Raising a lower bound with dressed operators: 5 electrons in 6 orbitals of SiN at 1.57 Å

SiN, with its nuclei 1.57 Å apart along z. We keep 5 electrons in 6 localized ROHF/cc-pVDZ orbitals of the doublet, and freeze the other 16. Filled in the mean field: 1 = πx(Si–N), 2 = πy(Si–N). Half filled: 3 = sp(N). Empty: 4 = πx*(Si–N), 5 = πy*(Si–N), 6 = σ*(Si–N).

Let a_p and b_p remove an up and a down electron from orbital p, and E_pq = a_p†a_q + b_p†b_q. Then H = Σ h_pq E_pq + ½ Σ (pq|rs) (E_pq E_rs − δ_qr E_ps) is defined by these rounded integrals, with h_pq = h_qp and (pq|rs) = (qp|rs) = (rs|pq). Any others are set to zero. That can drop small repulsion integrals, apart from their mean field, which we add to h. With that and the rounding, this H is only a model of the active space. Energies are in millihartree.
h11 = −2311, h22 = −2311, h33 = −2498, h44 = −1593, h55 = −1593, h66 = −1503, h14 = 445, h25 = 445, h36 = −215
(11|11) = 511, (11|22) = 465, (11|33) = 500, (11|44) = 379, (11|55) = 353, (11|66) = 402, (22|22) = 511, (22|33) = 500, (22|44) = 353, (22|55) = 379, (22|66) = 402, (33|33) = 635, (33|44) = 367, (33|55) = 367, (33|66) = 406, (44|44) = 371, (44|55) = 338, (44|66) = 358, (55|55) = 371, (55|66) = 358, (66|66) = 409
(12|12) = 23, (13|13) = 27, (14|14) = 102, (15|15) = 10, (16|16) = 25, (23|23) = 27, (24|24) = 10, (25|25) = 102, (26|26) = 25, (34|34) = 16, (35|35) = 16, (36|36) = 45, (45|45) = 17, (46|46) = 27, (56|56) = 27
(11|14) = −116, (11|25) = −102, (11|36) = 53, (22|14) = −102, (22|25) = −116, (22|36) = 53, (33|14) = −140, (33|25) = −140, (33|36) = 88, (44|14) = −22, (44|25) = −24, (44|36) = 7, (55|14) = −24, (55|25) = −22, (55|36) = 7, (66|14) = −39, (66|25) = −39, (66|36) = 22
(12|15) = −7, (12|24) = −7, (12|45) = 13, (13|16) = −2, (13|34) = −15, (13|46) = −5, (14|25) = 82, (14|36) = −49, (15|24) = 10, (15|45) = 2, (16|46) = 5, (23|26) = −2, (23|35) = −15, (23|56) = −5, (24|45) = 2, (25|36) = −49, (26|56) = 5, (34|46) = −4, (35|56) = −4

E₀ is the lowest energy of this finite-basis H for 5 electrons with total spin 1/2. ⟨H⟩ is linear in the moments γ_pq = ⟨E_pq⟩ and Γ(pq|rs) = ⟨E_pq E_rs⟩ − δ_qr γ_ps, the spin-free one- and two-electron reduced density matrices (RDMs). As H is real, we can take the state to be real, with γ_pq = γ_qp and Γ(pq|rs) = Γ(rs|pq) = Γ(qp|sr). Minimizing ⟨H⟩ over all values of the moments that meet a chosen set of necessary conditions is a semidefinite program, and gives a lower bound (the variational 2-RDM method, or bootstrap).

Our operators are the excitations E_pq, the triplet excitations M_pq = √6 b_p†a_q, the singlet pairs S_pq = b_q a_p + b_p a_q, the triplet pairs T_pq = √6 a_q a_p, the hole pairs S† and T†, and c_p = √2 a_p and c†. The square roots only clear fractions. Averaging a state over all directions of its spin leaves γ and Γ unchanged, so we always do so, for trial states too. Then γ and Γ determine the averages of our operators' products, through ⟨a_p†a_q⟩ = γ_pq/2, ⟨a_p†b_r†b_s a_q⟩ = [2Γ(pq|rs) + Γ(ps|rq)]/6 and ⟨a_p†a_r†a_s a_q⟩ = [Γ(pq|rs) − Γ(ps|rq)]/6, and the same with a and b exchanged.

The N-representability conditions that we impose are:
- Sum rules, two for the number of electrons and one for the total spin: Σ γ_pp = 5, Σ_r Γ(pq|rr) = 4γ_pq and Σ Γ(pq|qp) = −4.
- The square O†O has ⟨O†O⟩ ≥ 0 for every real combination O of the operators in a chosen basis, so that their moment matrix ⟨A†B⟩ is positive semidefinite. It has a block for each type of operator, and the constant 1 counts as type E. Complete blocks give the P (S, T), Q (S†, T†) and G (E, M) conditions.

For a cubic operator O, the three-body terms cancel in the anticommutator {O†, O} = O†O + OO†, which we take as its square. So ⟨{O†, O}⟩ ≥ 0 is one more condition on the same moments (Erdahl). Cubic operators in the basis get blocks of their own, with entries ⟨{A†, B}⟩. The blocks Ec and Ma hold the products E_pq c_r (spin 1/2) and M_pq a_r (spin 3/2), and if complete they give the T2 condition. Sc and Ta hold S_pq c_r (spin 1/2) and T_pq a_r (spin 3/2), and give T1. Not all are independent, as S_pq c_r + S_qr c_p + S_rp c_q = 0.

This H is small enough to diagonalize, so we do that first. To make a trial state, we take the main kets of the exact lowest state, and optimize and round their amplitudes. This trial state, which we don't normalize, gives an upper bound. In its kets, pq creates the singlet pair a_p†b_q† + a_q†b_p†, pp creates a_p†b_p†, and a lone p creates a_p†.
ψ = 500|11 22 3⟩ − 69|11 55 3⟩ − 69|22 44 3⟩ − 39|11 35 2⟩ − 39|22 34 1⟩ − 37|14 25 3⟩ + 17|11 25 6⟩ + 17|14 22 6⟩ + 14|12 45 3⟩ + 10|44 55 3⟩ − 9|11 66 3⟩ + 9|14 55 3⟩ − 9|22 66 3⟩ + 9|25 44 3⟩ − 7|11 44 3⟩ − 7|22 55 3⟩ − 5|11 55 6⟩ − 5|13 55 4⟩ − 5|22 44 6⟩ − 5|23 44 5⟩ − 4|14 55 6⟩ − 4|25 44 6⟩ + 4|44 55 6⟩ − 3|13 25 4⟩ − 3|14 23 5⟩ − 2|14 25 6⟩
Its energy is U ≈ −7025.273, and its correlation energy, counted from its first ket, is 65. The orbitals hold 1.92, 1.92, 1.00, 0.08, 0.08 and 0.01 electrons, each rounded separately. By the gap we mean U minus the lower bound, and by a gain or loss a rise or fall of the lower bound. We also use E₀ to judge our progress and decide when to stop.

We start with every linear and quadratic operator in the basis. The bound is then −7037.58.

The solver's cost grows with the size of the moment matrix, so here we add dressed operators: fixed combinations of up to 6 terms, each of which takes only one row. To find candidates, we take the matrix that each cubic block would have if it were complete, as 1 − θ times its value at the minimizer plus θ times its value in ψ. We search it for small submatrices with a negative eigenvalue, and round the lowest eigenvectors of the most promising. There are three ways to use each: imposing only its own square, adding it to the basis as one operator, so that it can mix with the others in its block, and adding each of its terms separately. Each way includes the one before. At each step we try each candidate as one operator, and keep the one that gains most. Afterwards we compare the three ways for the winner and a random sample of the others. Choices are made before rounding, and ties or very near ties are broken arbitrarily. Gains, losses and computed bounds follow from the rounded gaps, so a very small gain or loss shows as zero. Moments, matrix entries, weights and other diagnostics are each rounded from unrounded values, so they can disagree in the last digits, or show as zero when small. Numbers are computed in floating point unless they are called proved. Proved bounds are rounded outwards, and the windows between them come from the printed numbers, as do percentages. By the minimizer we mean the optimal moments, taken near their analytic centre if they aren't unique.

The dual solution is a certificate: it writes ⟨H⟩ as the bound plus nonnegative terms, such as weighted squares. A term's slack is its value in ψ, so the slacks add up to the gap and show where the bound, or ψ, falls short. In a tight certificate, an operator's square can therefore have a large weight only if the operator nearly annihilates ψ. A certificate's split into squares isn't unique, so squares that we quote in different places can come from different splits. If a square averages to −v at the minimizer, forcing it up to zero should raise the bound by about kv²/2, where k is its stiffness. A new operator often gains more than that, since it allows other squares too. One extra solve gives the stiffness of every square: 1/k = gᵀ(∇²Φ)⁻¹g, where g is the gradient of that average with respect to the independent moments, and Φ = −μ Σ log det is the interior-point solver's barrier, summed over the blocks and scalar inequalities, at the central path's point with μ = gap/200.

Step 1. The gap is 12.31. We try 12 candidates, and show 6.
Terms with most slack, taking at most one from each block: the square of E14 + E25 − 0.76 E36 − 0.91 + … with weight 103 has 2.4; the square of S13† − 0.22 S34† + … with weight 26 has 1.0; the square of T14 + T25 + 0.15 T36 with weight 23 has 0.8.
The off-diagonal moments that lower the minimizer's energy most, relative to ψ, are Γ(33|36) = −0.031 (0.000 in ψ; coefficient 176 in ⟨H⟩, counting every term with this moment), Γ(14|33) = 0.054 (0.037 in ψ; coefficient −280 in ⟨H⟩), Γ(25|33) = 0.054 (0.037 in ψ; coefficient −280 in ⟨H⟩) and Γ(11|25) = 0.120 (0.101 in ψ; coefficient −204 in ⟨H⟩).
The minimizer has Γ(13|34) = 0.17 (0.11 in ψ; coefficient −30 in ⟨H⟩) and Γ(44|44) = 0.056 (0.038 in ψ). For A = M41a4, B = M51a5 and C = M33a4,
⟨{A†, A}⟩ = 3γ44 − Γ(11|44) − 2Γ(14|41) − 3Γ(44|44) = 0.037
⟨{A†, B}⟩ = −Γ(44|55) − 2Γ(45|54) = −0.06, ⟨{B†, B}⟩ = 3γ55 − Γ(11|55) − 2Γ(15|51) − 3Γ(55|55) = 0.13
⟨{A†, C}⟩ = −2Γ(13|34) − Γ(14|33) = −0.40, ⟨{B†, C}⟩ = 0, ⟨{C†, C}⟩ = 3γ33 − 3Γ(33|33) − Γ(33|44) − 2Γ(34|43) = 2.50
So O = A + 0.3B + 0.2C has ⟨{O†, O}⟩ = −0.047, against 0.055 in ψ.
θ | O | ⟨{O†, O}⟩ | in ψ | k | kv²/2 | gain from its square | as one operator | as separate terms
0 | E42c5 − 0.2 E45c5 − 0.1 E12c2 − 0.1 E42c2 | −0.0068 | 0.024 | 290 | 0.01 | 0.00 | 0.00 | 0.00
0 | M41a4 + 0.7 M51a5 + 0.3 M52a4 + 0.2 M33a4 | −0.081 | 0.047 | 280 | 0.92 | 0.95 | 0.95 | 1.05
0 | M41a4 + 0.2 M33a4 | −0.023 | 0.060 | 290 | 0.08 | 0.10 | 0.10 | 0.16
0 | M41a4 + 0.3 M51a5 + 0.2 M33a4 | −0.047 | 0.055 | 320 | 0.35 | 0.40 | 0.40 | 0.56
0 | T13a4 + 0.1 T14a6 | −0.0065 | 0.0064 | 210 | <0.01 | 0.01 | 0.01 | 0.01
0.7 | T13a4 + T23a5 + 0.1 T14a6 + 0.1 T25a6 | −0.013 | 0.0043 | 160 | 0.01 | 0.06 | 0.06 | 0.06
We keep M41a4 + 0.7 M51a5 + 0.3 M52a4 + 0.2 M33a4.

Step 2. The gap is 11.36. We try 10 candidates, and show 5.
The minimizer has Γ(11|44) = 0.015 (0.042 in ψ) and Γ(15|51) = −0.085 (−0.073 in ψ; coefficient 10 in ⟨H⟩). For A = E51c4, B = E21c4 and C = E51c1,
⟨{A†, A}⟩ = 2γ55 + Γ(11|44) + 2Γ(15|51) − Γ(44|55) = −0.011
⟨{A†, B}⟩ = 2γ25 + 2Γ(12|51) − Γ(25|44) = −0.003, ⟨{B†, B}⟩ = 2γ22 + Γ(11|44) + 2Γ(12|21) − Γ(22|44) = 0.10
⟨{A†, C}⟩ = Γ(11|14) − Γ(14|55) − Γ(15|54) = 0.07, ⟨{B†, C}⟩ = −Γ(14|25) − Γ(15|24) = 0.26, ⟨{C†, C}⟩ = γ55 + Γ(11|11) − Γ(11|55) = 1.65
So O = A + 0.2B − 0.1C has ⟨{O†, O}⟩ = −0.016, against 0.021 in ψ.
θ | O | ⟨{O†, O}⟩ | in ψ | k | kv²/2 | gain from its square | as one operator | as separate terms
0 | E51c4 + 0.2 E21c4 − 0.1 E51c1 | −0.016 | 0.021 | 110 | 0.01 | 0.03 | 0.03 | 0.05
0 | M52a5 + 0.3 M42a4 + 0.2 M33a5 | −0.055 | 0.055 | 320 | 0.48 | 0.42 | 0.42 | 0.47
0 | M52a5 + 0.2 M33a5 | −0.038 | 0.060 | 320 | 0.23 | 0.22 | 0.22 | 0.24
0.7 | M52a5 + 0.4 M42a4 + 0.2 M41a5 + 0.13 M33a5 + 0.1 M11a2 | −0.051 | 0.019 | 300 | 0.39 | 0.36 | 0.36 | 0.66
0 | T23a4 + 0.9 T13a5 | −0.065 | 0.021 | 140 | 0.30 | 0.24 | 0.24 | 0.26
We keep M52a5 + 0.3 M42a4 + 0.2 M33a5.

Step 3. The gap is 10.94. We try 10 candidates, and show 5.
θ | O | ⟨{O†, O}⟩ | in ψ | k | kv²/2 | gain from its square | as one operator | as separate terms
0 | E51c4 − 0.1 E21c1 − 0.1 E51c1 − 0.1 E54c4 − 0.04 E24c4 | −0.014 | 0.022 | 250 | 0.02 | 0.04 | 0.04 | 0.05
0.7 | E45c2 + 0.9 E12c2 + 0.3 E12c5 + 0.2 E45c5 + 0.02 E16c6 | −0.026 | 0.0036 | 71 | 0.02 | 0.04 | 0.04 | 0.07
0.7 | M62a6 − 0.4 M65a6 − 0.3 M63a5 + 0.1 M32a6 + 0.04 M35a6 + 0.02 M62a3 | −0.016 | 0.0033 | 1100 | 0.14 | 0.29 | 0.54 | 0.61
0.7 | S11c4 − 0.1 S25c1 | −0.089 | 0.0031 | 36 | 0.14 | 0.08 | 0.08 | 0.08
0.7 | T23a5 + 0.5 T13a4 | −0.036 | 0.0035 | 180 | 0.12 | 0.11 | 0.11 | 0.12
We keep M62a6 − 0.4 M65a6 − 0.3 M63a5 + 0.1 M32a6 + 0.04 M35a6 + 0.02 M62a3. Since M32a6 takes an electron from the nearly empty σ*(Si–N), and its adjoint puts an electron into the nearly full πy(Si–N), both nearly annihilate ψ, and its square averages to only 0.13 there.

Step 4. The gap is 10.40. We try 11 candidates, and show 5.
The minimizer has Γ(36|63) = 0.008 (−0.001 in ψ; coefficient 45 in ⟨H⟩) and Γ(66|66) = 0.006 (0.001 in ψ). For A = M63a6, B = M44a6 and C = M55a6,
⟨{A†, A}⟩ = 3γ66 − Γ(33|66) − 2Γ(36|63) − 3Γ(66|66) = −0.003
⟨{A†, B}⟩ = −2Γ(34|46) − Γ(36|44) = −0.017, ⟨{B†, B}⟩ = 3γ44 − 3Γ(44|44) − Γ(44|66) − 2Γ(46|64) = 0.12
⟨{A†, C}⟩ = −2Γ(35|56) − Γ(36|55) = −0.017, ⟨{B†, C}⟩ = −Γ(44|55) − 2Γ(45|54) = −0.04, ⟨{C†, C}⟩ = 3γ55 − 3Γ(55|55) − Γ(55|66) − 2Γ(56|65) = 0.12
So O = A + 0.2B + 0.2C has ⟨{O†, O}⟩ = −0.010, against 0.016 in ψ.
θ | O | ⟨{O†, O}⟩ | in ψ | k | kv²/2 | gain from its square | as one operator | as separate terms
0 | M63a6 + 0.2 M44a6 + 0.2 M55a6 | −0.010 | 0.016 | 1300 | 0.07 | 0.12 | 0.12 | 0.13
0 | M42a4 + 0.7 M52a5 + 0.6 M41a5 + 0.2 M33a5 + 0.1 M11a2 | −0.045 | 0.053 | 190 | 0.19 | 0.20 | 0.35 | 0.38
0 | M42a4 + 0.6 M41a5 + 0.6 M52a5 + 0.2 M33a5 | −0.037 | 0.055 | 250 | 0.17 | 0.17 | 0.32 | 0.36
0.7 | S11c4 − 0.1 S25c1 | −0.10 | 0.003 | 33 | 0.17 | 0.10 | 0.10 | 0.10
0 | T23a4 + 0.9 T13a5 | −0.065 | 0.021 | 100 | 0.21 | 0.15 | 0.15 | 0.15
We keep M42a4 + 0.7 M52a5 + 0.6 M41a5 + 0.2 M33a5 + 0.1 M11a2.

Step 5. The gap is 10.05. We try 14 candidates, and show 6.
The minimizer has Γ(12|54) = −0.111 (−0.077 in ψ; coefficient 26 in ⟨H⟩). For A = M51a5, B = M52a4 and C = M41a4,
⟨{A†, A}⟩ = 3γ55 − Γ(11|55) − 2Γ(15|51) − 3Γ(55|55) = 0.134
⟨{A†, B}⟩ = Γ(12|54) − Γ(14|52) = −0.210, ⟨{B†, B}⟩ = 3γ55 + Γ(22|44) − 2Γ(22|55) − Γ(24|42) − Γ(25|52) − 2Γ(44|55) − Γ(45|54) = 0.349
⟨{A†, C}⟩ = −Γ(44|55) − 2Γ(45|54) = −0.040, ⟨{B†, C}⟩ = −2Γ(12|54) − Γ(14|52) = 0.122, ⟨{C†, C}⟩ = 3γ44 − Γ(11|44) − 2Γ(14|41) − 3Γ(44|44) = 0.066
So O = A + 0.9B − 0.8C has ⟨{O†, O}⟩ = −0.031, against 0.043 in ψ.
θ | O | ⟨{O†, O}⟩ | in ψ | k | kv²/2 | gain from its square | as one operator | as separate terms
0 | E45c2 + 0.7 E12c2 | −0.015 | 0.0064 | 140 | 0.02 | 0.02 | 0.02 | 0.02
0.7 | E54c1 + 0.8 E21c1 − 0.2 E51c4 − 0.1 E45c1 + 0.02 E25c5 | −0.026 | 0.0039 | 83 | 0.03 | 0.04 | 0.04 | 0.05
0.7 | E54c1 + 0.8 E21c1 − 0.2 E51c4 | −0.024 | 0.0045 | 82 | 0.02 | 0.03 | 0.03 | 0.04
0 | M51a5 + 0.9 M52a4 − 0.8 M41a4 | −0.031 | 0.043 | 78 | 0.04 | 0.02 | 0.02 | 0.02
0 | S23c5 − 0.9 S35c2 + 0.2 S55c3 − 0.1 S22c3 | −0.11 | 0.049 | 27 | 0.16 | 0.08 | 0.08 | 0.11
0 | S23c4 + 0.7 S13c5 − 0.5 S35c1 + 0.2 S45c3 − 0.1 S12c3 | −0.044 | 0.056 | 130 | 0.13 | 0.08 | 0.08 | 0.11
We keep S23c4 + 0.7 S13c5 − 0.5 S35c1 + 0.2 S45c3 − 0.1 S12c3.

Step 6. The gap is 9.97. We try 10 candidates, and show 4.
The minimizer has Γ(12|54) = −0.104 (−0.077 in ψ; coefficient 26 in ⟨H⟩) and Γ(22|55) = 0.012 (0.042 in ψ). For A = E42c5, B = E52c4, C = E41c4 and D = E51c5,
⟨{A†, A}⟩ = 2γ44 + Γ(22|55) + 2Γ(24|42) − Γ(44|55) = 0.000
⟨{A†, B}⟩ = −Γ(45|45) = −0.011, ⟨{B†, B}⟩ = 2γ55 + Γ(22|44) + 2Γ(25|52) − Γ(44|55) = 0.289
⟨{A†, C}⟩ = Γ(12|45) = −0.004, ⟨{B†, C}⟩ = 2Γ(14|52) = 0.194, ⟨{C†, C}⟩ = 2γ44 + Γ(11|44) + 2Γ(14|41) − Γ(44|44) = 0.183
⟨{A†, D}⟩ = 2Γ(15|42) = −0.007, ⟨{B†, D}⟩ = Γ(12|54) = −0.104, ⟨{C†, D}⟩ = −Γ(45|54) = −0.004, ⟨{D†, D}⟩ = 2γ55 + Γ(11|55) + 2Γ(15|51) − Γ(55|55) = 0.102
So O = A + 0.8B − 0.7C + 0.7D has ⟨{O†, O}⟩ = −0.027, against 0.048 in ψ.
θ | O | ⟨{O†, O}⟩ | in ψ | k | kv²/2 | gain from its square | as one operator | as separate terms
0 | E42c5 + 0.8 E52c4 − 0.7 E41c4 + 0.7 E51c5 | −0.027 | 0.048 | 54 | 0.02 | 0.03 | 0.03 | 0.03
0 | M63a6 + 0.1 M55a6 | −0.0066 | 0.014 | 1300 | 0.03 | 0.04 | 0.04 | 0.05
0 | M63a6 + 0.1 M44a6 | −0.0059 | 0.014 | 1300 | 0.02 | 0.03 | 0.03 | 0.03
0 | T13a5 + T23a4 | −0.072 | 0.021 | 92 | 0.24 | 0.22 | 0.22 | 0.22
We keep T13a5 + T23a4.

Step 7. The gap is 9.75. We try 15 candidates, and show 5.
Slack in each block or other part of the certificate, leaving out any that rounds to zero: E 3.8, M 0.1, S 0.8, S† 1.4, T 1.6, Ma 1.6, Sc 0.4, Ta 0.1.
The minimizer has γ33 = 1.19 (1.00 in ψ) and Γ(13|31) = −1.05 (−0.96 in ψ; coefficient 27 in ⟨H⟩). For A = S34c1, B = S13c4, C = S11c3 and D = S44c3,
⟨{A†, A}⟩ = 4 − 2γ11 − 2γ33 − 2γ44 + Γ(11|33) + Γ(11|44) + 2Γ(33|44) + 2Γ(34|43) = 0.043
⟨{A†, B}⟩ = −2 + γ11 + γ33 + γ44 − Γ(11|33) − Γ(13|31) + Γ(14|41) − Γ(33|44) − Γ(34|43) = 0.017, ⟨{B†, B}⟩ = 4 − 2γ11 − 2γ33 − 2γ44 + 2Γ(11|33) + Γ(11|44) + 2Γ(13|31) + Γ(33|44) = 0.01
⟨{A†, C}⟩ = 2γ14 − 2Γ(11|14) − 2Γ(13|34) − 2Γ(14|33) = −0.42, ⟨{B†, C}⟩ = 2γ14 − 2Γ(11|14) + 2Γ(13|34) = 0.21, ⟨{C†, C}⟩ = 8 − 8γ11 − 4γ33 + 4Γ(11|11) + 4Γ(11|33) = 3.88
⟨{A†, D}⟩ = 2γ14 + 2Γ(13|34) − 2Γ(14|44) = 0.39, ⟨{B†, D}⟩ = 2γ14 − 2Γ(13|34) − 2Γ(14|33) − 2Γ(14|44) = −0.24, ⟨{C†, D}⟩ = 4Γ(14|14) = −1.11, ⟨{D†, D}⟩ = 8 − 4γ33 − 8γ44 + 4Γ(33|44) + 4Γ(44|44) = 3.20
So O = A − 0.9B + 0.1C − 0.1D has ⟨{O†, O}⟩ = −0.13, against 0.010 in ψ.
θ | O | ⟨{O†, O}⟩ | in ψ | k | kv²/2 | gain from its square | as one operator | as separate terms
0.7 | E45c2 + 0.8 E12c2 + 0.1 E44c1 − 0.1 E54c2 − 0.1 E55c1 | −0.0088 | 0.0023 | 92 | <0.01 | 0.00 | 0.00 | 0.01
0.7 | M61a6 − 0.39 M64a6 − 0.33 M63a4 + 0.09 M31a6 + 0.04 M34a6 + 0.02 M61a3 | −0.0083 | 0.0034 | 1600 | 0.06 | 0.13 | 0.26 | 0.32
0 | S34c1 − 0.9 S13c4 + 0.1 S11c3 − 0.1 S44c3 | −0.13 | 0.010 | 23 | 0.19 | 0.11 | 0.11 | 0.20
0.7 | T13a4 + 0.6 T23a5 + 0.1 T14a6 | −0.022 | 0.0036 | 230 | 0.06 | 0.04 | 0.04 | 0.07
0.7 | T13a4 + 0.6 T23a5 | −0.020 | 0.0033 | 240 | 0.05 | 0.03 | 0.03 | 0.05
We keep M61a6 − 0.39 M64a6 − 0.33 M63a4 + 0.09 M31a6 + 0.04 M34a6 + 0.02 M61a3. Since M31a6 takes an electron from the nearly empty σ*(Si–N), and its adjoint puts an electron into the nearly full πx(Si–N), both nearly annihilate ψ, and its square averages to only 0.13 there.

Step 8. The gap is 9.49. We try 13 candidates, and show 5.
The minimizer has γ33 = 1.16 (1.00 in ψ). For A = S13c4, B = S34c1 and C = S44c3,
⟨{A†, A}⟩ = 4 − 2γ11 − 2γ33 − 2γ44 + 2Γ(11|33) + Γ(11|44) + 2Γ(13|31) + Γ(33|44) = 0.00
⟨{A†, B}⟩ = −2 + γ11 + γ33 + γ44 − Γ(11|33) − Γ(13|31) + Γ(14|41) − Γ(33|44) − Γ(34|43) = 0.028, ⟨{B†, B}⟩ = 4 − 2γ11 − 2γ33 − 2γ44 + Γ(11|33) + Γ(11|44) + 2Γ(33|44) + 2Γ(34|43) = 0.03
⟨{A†, C}⟩ = 2γ14 − 2Γ(13|34) − 2Γ(14|33) − 2Γ(14|44) = −0.22, ⟨{B†, C}⟩ = 2γ14 + 2Γ(13|34) − 2Γ(14|44) = 0.37, ⟨{C†, C}⟩ = 8 − 4γ33 − 8γ44 + 4Γ(33|44) + 4Γ(44|44) = 3.27
So O = A − B + 0.2C has ⟨{O†, O}⟩ = −0.13, against 0.067 in ψ.
θ | O | ⟨{O†, O}⟩ | in ψ | k | kv²/2 | gain from its square | as one operator | as separate terms
0.7 | E45c2 + 0.8 E12c2 + 0.1 E44c1 − 0.1 E54c2 − 0.1 E55c1 + 0.02 E16c6 | −0.010 | 0.0020 | 86 | <0.01 | 0.01 | 0.01 | 0.01
0 | M51a4 + 0.4 M42a4 + 0.3 M41a5 | −0.011 | 0.024 | 220 | 0.01 | 0.02 | 0.03 | 0.04
0 | S13c4 − S34c1 + 0.2 S44c3 | −0.13 | 0.067 | 19 | 0.16 | 0.09 | 0.09 | 0.10
0 | S13c4 − S34c1 − 0.2 S11c3 | −0.12 | 0.066 | 18 | 0.13 | 0.07 | 0.07 | 0.07
0 | S34c2 − 0.6 S13c5 + 0.5 S35c1 + 0.2 S12c3 − 0.2 S45c3 | −0.052 | 0.065 | 120 | 0.16 | 0.13 | 0.50 | 0.57
We keep S34c2 − 0.6 S13c5 + 0.5 S35c1 + 0.2 S12c3 − 0.2 S45c3.

Step 9. The gap is 8.99. We try 11 candidates, and show 5.
Terms with most slack: the square of E25 + 0.99 E14 − 0.7 E36 − 0.86 + … with weight 109 has 2.2; the square of S33† − 0.22 S25† − 0.21 S14† + 0.17 S22† + … with weight 37 has 0.9; the square of M62a6 + 0.77 M52a5 + 0.56 M42a4 − 0.4 M65a6 + … with weight 21 has 0.8.
The minimizer has Γ(11|44) = 0.012 (0.042 in ψ) and γ22 = 1.83 (1.92 in ψ). For A = E51c4, B = E21c4, C = E54c4 and D = E15c4,
⟨{A†, A}⟩ = 2γ55 + Γ(11|44) + 2Γ(15|51) − Γ(44|55) = 0.000
⟨{A†, B}⟩ = 2γ25 + 2Γ(12|51) − Γ(25|44) = 0.035, ⟨{B†, B}⟩ = 2γ22 + Γ(11|44) + 2Γ(12|21) − Γ(22|44) = 0.131
⟨{A†, C}⟩ = Γ(14|44) + Γ(15|54) = −0.001, ⟨{B†, C}⟩ = Γ(12|54) = −0.088, ⟨{C†, C}⟩ = γ55 + Γ(44|44) − Γ(44|55) = 0.108
⟨{A†, D}⟩ = 2Γ(15|15) = −0.07, ⟨{B†, D}⟩ = 2Γ(12|15) = 0.01, ⟨{C†, D}⟩ = Γ(15|45) = 0.00, ⟨{D†, D}⟩ = 2γ11 − Γ(11|44) + 2Γ(15|51) + Γ(44|55) = 3.48
So O = A − 0.4B − 0.4C + 0.02D has ⟨{O†, O}⟩ = −0.019, against 0.023 in ψ.
θ | O | ⟨{O†, O}⟩ | in ψ | k | kv²/2 | gain from its square | as one operator | as separate terms
0 | E51c4 − 0.4 E21c4 − 0.4 E54c4 + 0.02 E15c4 | −0.019 | 0.023 | 400 | 0.07 | 0.07 | 0.07 | 0.09
0 | E51c4 − 0.4 E21c4 − 0.3 E54c4 | −0.019 | 0.023 | 380 | 0.07 | 0.07 | 0.07 | 0.07
0.7 | S11c4 + 0.6 S12c5 + 0.3 S22c4 − 0.2 S25c1 + 0.03 S66c4 | −0.10 | 0.002 | 32 | 0.16 | 0.08 | 0.08 | 0.19
0 | S12c4 + 0.4 S11c5 | −0.038 | 0.0017 | 85 | 0.06 | 0.05 | 0.05 | 0.05
0.7 | T13a4 + 0.8 T23a5 | −0.052 | 0.0034 | 330 | 0.45 | 0.29 | 0.29 | 0.30
We keep T13a4 + 0.8 T23a5.

Step 10. The gap is 8.70. We try 11 candidates, and show 5.
Off the diagonal, the energy is lowered most by Γ(25|33) = 0.060 (0.037 in ψ; coefficient −280 in ⟨H⟩), Γ(22|36) = −0.05 (0.01 in ψ; coefficient 106 in ⟨H⟩), Γ(33|36) = −0.032 (0.000 in ψ; coefficient 176 in ⟨H⟩) and Γ(22|25) = 0.076 (0.052 in ψ; coefficient −232 in ⟨H⟩).
The minimizer has Γ(12|51) = −0.01 (−0.05 in ψ; coefficient −14 in ⟨H⟩) and γ22 = 1.85 (1.92 in ψ). For A = E51c4, B = E21c4 and C = E54c4,
⟨{A†, A}⟩ = 2γ55 + Γ(11|44) + 2Γ(15|51) − Γ(44|55) = 0.032
⟨{A†, B}⟩ = 2γ25 + 2Γ(12|51) − Γ(25|44) = 0.095, ⟨{B†, B}⟩ = 2γ22 + Γ(11|44) + 2Γ(12|21) − Γ(22|44) = 0.23
⟨{A†, C}⟩ = Γ(14|44) + Γ(15|54) = −0.008, ⟨{B†, C}⟩ = Γ(12|54) = −0.090, ⟨{C†, C}⟩ = γ55 + Γ(44|44) − Γ(44|55) = 0.10
So O = A − 0.5B − 0.3C has ⟨{O†, O}⟩ = −0.019, against 0.025 in ψ.
θ | O | ⟨{O†, O}⟩ | in ψ | k | kv²/2 | gain from its square | as one operator | as separate terms
0 | E51c4 − 0.5 E21c4 − 0.3 E54c4 | −0.019 | 0.025 | 220 | 0.04 | 0.04 | 0.04 | 0.04
0 | M52a5 + 0.3 M42a4 + 0.2 M11a5 + 0.1 M22a5 + 0.1 M33a5 | −0.025 | 0.022 | 290 | 0.09 | 0.04 | 0.27 | 0.28
0.7 | S11c4 − 0.1 S25c1 + 0.1 S44c1 | −0.075 | 0.0032 | 39 | 0.11 | 0.05 | 0.05 | 0.06
0 | S33c6 − 0.1 S14c6 − 0.1 S25c6 | −0.030 | 0.021 | 350 | 0.16 | 0.12 | 0.12 | 0.15
0 | S33c6 − 0.1 S25c6 | −0.023 | 0.020 | 270 | 0.07 | 0.06 | 0.06 | 0.06
We keep M52a5 + 0.3 M42a4 + 0.2 M11a5 + 0.1 M22a5 + 0.1 M33a5.

With 10 dressed operators, the bound is −7033.70 and the gap is 8.43. We stop here to keep the program small. The operators' squares alone would leave a gap of 9.63, and their separate terms (33 operators) would leave 7.65.
For comparison, a greedy search with up to 10 plain operators, which also adds many operators at once and prunes them, picks these, with the gap after each: S11c4 → 12.01; M33a4, M41a4, M51a5 and M52a4 → 11.17; T23a5 → 10.96. It takes two more steps, to a gap of 10.48 with 10 operators added in all, but we undo them because they gain less per operator than this search's threshold for a last step, about 1.5% of the gap. For the dressed operators the threshold was 0.5%, so the comparison isn't on equal terms.

Completing every cubic block would leave a gap of 4.87.

The sum-of-squares certificate for the conditions that we chose, rounded to rational numbers and verified in exact arithmetic, proves E₀ ≥ −7033.71. These are some of its main squares:
weight | operator | slack
126 | E25 + 0.76 E14 + 0.57 E44 − 0.71 + … | 2.0
88 | S45 + 0.17 S24 + 0.16 S15 + 0.14 S12 | 0.2
48 | E36 − 0.49 E55 − 0.36 E14 + 0.95 + … | 0.3
47 | S55 + 0.37 S25 + 0.14 S22 + 0.07 S14 + … | 0.1
44 | S44 + 0.35 S14 + 0.15 S11 − 0.08 S36 + … | 0.1
41 | E14 + 0.49 E55 + 0.23 E22 − 0.23 + … | 0.2
To see why S45 and S12 go together, note that S45|14 25 3⟩ = S12|11 22 3⟩ and S45|12 45 3⟩ = −2 S12|11 22 3⟩. In ψ, |14 25 3⟩, |12 45 3⟩ and |11 22 3⟩ have amplitudes −37, 14 and 500, so they cancel in S45 + 0.13 S12. Its square averages to 0.0031 in ψ, against 0.031 for S45 alone.
Note that S55|11 55 3⟩ = S22|11 22 3⟩. These kets have amplitudes −69 and 500 in ψ, so they cancel in S55 + 0.14 S22. Its square averages to 0.0073 in ψ, against 0.077 for S55 alone.
Note that S44|22 44 3⟩ = S11|11 22 3⟩. These kets have amplitudes −69 and 500 in ψ, so they cancel in S44 + 0.14 S11. Its square averages to 0.0073 in ψ, against 0.077 for S44 alone.

With the trial state, we have proved −7033.71 ≤ E₀ ≤ −7025.27, a window of 8.44, or 13% of ψ's correlation energy. Our earlier diagonalization gave E₀ ≈ −7025.46, so the lower bound is off by 8.25 and the upper by 0.19.